A spin glass with unequal bonds on the simple cubic lattice, repeating every 27 sites

The infinite simple cubic lattice consists of the integer points (x, y, z), with metric R² = x² + y² + z². Spins σ = ±1 have H = −Σ J σσ′, with bonds on the pairs at R² = 1. The couplings have periods (3,0,0), (0,3,0) and (0,0,3). A cell's sites are a (0,0,0), b (1,0,0), c (2,0,0), d (0,1,0), e (1,1,0), f (2,1,0), g (0,2,0), h (1,2,0), i (2,2,0), j (0,0,1), k (1,0,1), l (2,0,1), m (0,1,1), n (1,1,1), o (2,1,1), p (0,2,1), q (1,2,1), r (2,2,1), s (0,0,2), t (1,0,2), u (2,0,2), v (0,1,2), w (1,1,2), x (2,1,2), y (0,2,2), z (1,2,2), A (2,2,2). Two letters name a bond, which may cross into the next cell. Unless listed, J = 1.

Sample 1: J = −1 on ab, bk, dm, ew, fo, hi, jp, js, kq, mo, nq, py, st, sy, tz, ux, zA; J = −2 on ad, fx, gh, hz, nw, rA, wz, yA; J = 2 on as, cu, de, lo, or, ox, su, uA, wx; J = −3 on aj, be, bh, df, ir, tw; J = 3 on cf, dg, jl, jm, qr, vy, xA.
Sample 2: J = −1 on bt, gi, hz, mo, nq, ux, uA; J = −2 on as, mv, ox, xA; J = 2 on ag, aj, bk, cl, ew, hi, iA, kt, nw, rA, vw, wz; J = −3 on ci; J = 3 on bh, de, dm, fi, gh, kq, no, or, st, sy, vx, yA.
Sample 3: J = −1 on ac, dg, ef, fi, gp, hz, jp, kn, no; J = −2 on cl; J = 2 on ag, bk, ew, iA, jl, jm, kt, rA, uA, vw, yz; J = −3 on qr; J = 3 on ab, de, dv, gi, hi, kq, lo, nw, or, qz, su, tw, tz, yA.
Sample 4: J = −1 on ci, df, dg, fi, fx, gy, hq, jl, kn, kt, mn, nq, qz, tu, ux, uA, vw, wz; J = −2 on bh; J = 2 on de, eh, gi, gp, lo, or, ox, rA, st; J = −3 on ag, bt, pq, vx, yz, yA; J = 3 on ab, cu, hi, ir, js, su, vy, zA.

Bound each sample's ground-state energy per cell, E₀, over all configurations of the infinite lattice.

Per cell, E = −S + 2W, where S is the sum of the strengths |J|, and W is that sum over the broken (positive) terms. A loop with a negative product of J is frustrated: it must break a bond. If such loops are weighted so that those through each term add to at most its strength, their total weight is at most W. Those tried here repeat no letter, and loops must close in the infinite lattice.

Sample 1 has S = 124. Its shortest candidates have 4 terms (abed, abhg, abkj, aclj, admj, advs, agys, bcfe, bclk, bewt, bhqk, bhzt, cfol, cirl, dehg, denm, dewv, dfig, dgpm, efih, efon, ehqn, ehzw, fiAx, ghqp, giAy, girp, hiAz, jlom, jlrp, jlus, jmvs, klrq, loxu, lrAu, mnqp, mnwv, morp, moxv, mpyv, norq, noxw, nqzw, orAx, pqzy, prAy, stzy, suxv, vwzy, vxAy), and the best weights give W ≥ 20. Breaking ab, bt, cl, dm, ef, eh, gi, hq, iA, lr, lu, mo, nq, ox, py, sv, sy, vw, vx in every cell would pay for these, but gives agyAus no break. Allowing up to 6 terms (330 candidates) gives 22.
The certificate puts weight 1 on admj, advs, agys, aclj, bewt, bcfe, dehg, dfig, ghqp, jlom, klrq, mpyv, nqzw, noxw, orAx, vwzy, vxAy, abknmj, cihztu, foriAx, jprAus, jktsul. So E₀ ≥ −124 + 2·22 = −80.
Setting σ = −1 only on a, b, h, i, s, v, w, x, y, A, and reversing all spins with each step of (3,0,0) or (0,3,0), breaks ab, bc, bt, dm, dv, eh, fi, fo, gy, hi, hq, jl, lr, mv, nq, ox, pr, vx, yz, so W = 22 and E₀ = −80. The shortest loops proved 91% of W. A ground state can break terms with spare strength only at zero density, and here these are be, bh, cf, cu, de, df, dg, en, fx, hz, ir, lo, qr, tw, ux, uA, wx, yA, zA.

Sample 2 has S = 123. Its shortest candidates have 4 terms (acus, advs, agys, bcih, bcut, bewt, cfxu, cirl, dfig, dfom, ehqn, ehzw, fiAx, ghzy, giAy, girp, hiAz, jlom, jmvs, lrAu, mnqp, mnwv, morp, moxv, mpyv, norq, noxw, nqzw, suAy, suxv, tuAz, tuxw, vxAy, wxAz), and the best weights give W ≥ 15. Breaking ac, bc, be, fx, gi, gy, hz, lr, mn, mo, nq, sv, uA, vy, wx in every cell would pay for these, but gives ajlcus no break. Allowing up to 6 terms (296 candidates) gives 18.
The certificate puts weight 1 on agys, fiAx, girp, jlom, noxw, norq, suAy, abewts, acuxvd, bhiAzt, bcifeh, ciforl, cihqkl, denwvm, dewzhg, jknmvs, orAyvx, vwzyAx. So E₀ ≥ −123 + 2·18 = −87.
Setting σ = +1 on the whole cell breaks as, bt, ci, gi, hz, mo, mv, nq, ox, ux, uA, xA, so W = 18 and E₀ = −87. The shortest loops proved 83% of W. Strength is spare on ag, aj, bh, bk, cf, de, df, dm, gh, jp, kq, kt, lu, mp, no, pq, py, qz, rA, st, sy, tu.

Sample 3 has S = 123. Its shortest candidates have 4 terms (acfd, acig, acus, bcfe, bclk, benk, bhzt, cfol, cirl, dehg, dgyv, efxw, ehzw, fiAx, firo, ghqp, ghzy, girp, hiAz, hirq, jknm, jkqp, jlrp, jpys, klrq, knwt, noxw, qrAz), and the best weights give W ≥ 71/6. Allowing up to 6 terms (290 candidates) gives 14.
The certificate puts weight 1 on acus, bhzt, cfol, dgyv, ghqp, jpys, knwt, klrq, noxw, qrAz, agiclj, dfirpm, efxAih, qrAutz. So E₀ ≥ −123 + 2·14 = −95.
Setting σ = +1 on the whole cell breaks ac, cl, dg, ef, fi, gp, hz, jp, kn, no, qr, so W = 14 and E₀ = −95. The shortest loops proved 85% of W.

Sample 4 has S = 119. Its shortest candidates have 4 terms (abts, acfd, aclj, agpj, benk, bewt, cirl, dehg, denm, dewv, dfig, dfom, dfxv, dgpm, efih, efxw, ehzw, firo, hirq, jkqp, jkts, jlom, jlrp, jlus, klon, loxu, lrAu, mnqp, moxv, norq, nqzw, pqzy, prAy, qrAz, stwv, stzy, vwzy, wxAz), and the best weights give W ≥ 15. Breaking cl, df, dg, ew, fi, jp, kn, lu, mn, mo, py, qr, st, wz in every cell would pay for these, but gives acfolj no break. Allowing up to 6 terms (322 candidates) gives 17.
The certificate puts weight 1 on abts, acfd, benk, cirl, dehg, efxw, firo, hirq, jkqp, jlus, mnqp, moxv, prAy, stzy, vwzy, dehzyv, kloxut. So E₀ ≥ −119 + 2·17 = −85.
Setting σ = +1 only on a, b, c, d, j, k, m, q, s, u, v, y breaks be, cf, cl, de, fi, fx, jp, kl, lu, mo, mp, py, qr, st, wz, so W = 17 and E₀ = −85. The shortest loops proved 88% of W.

All this took 2 s.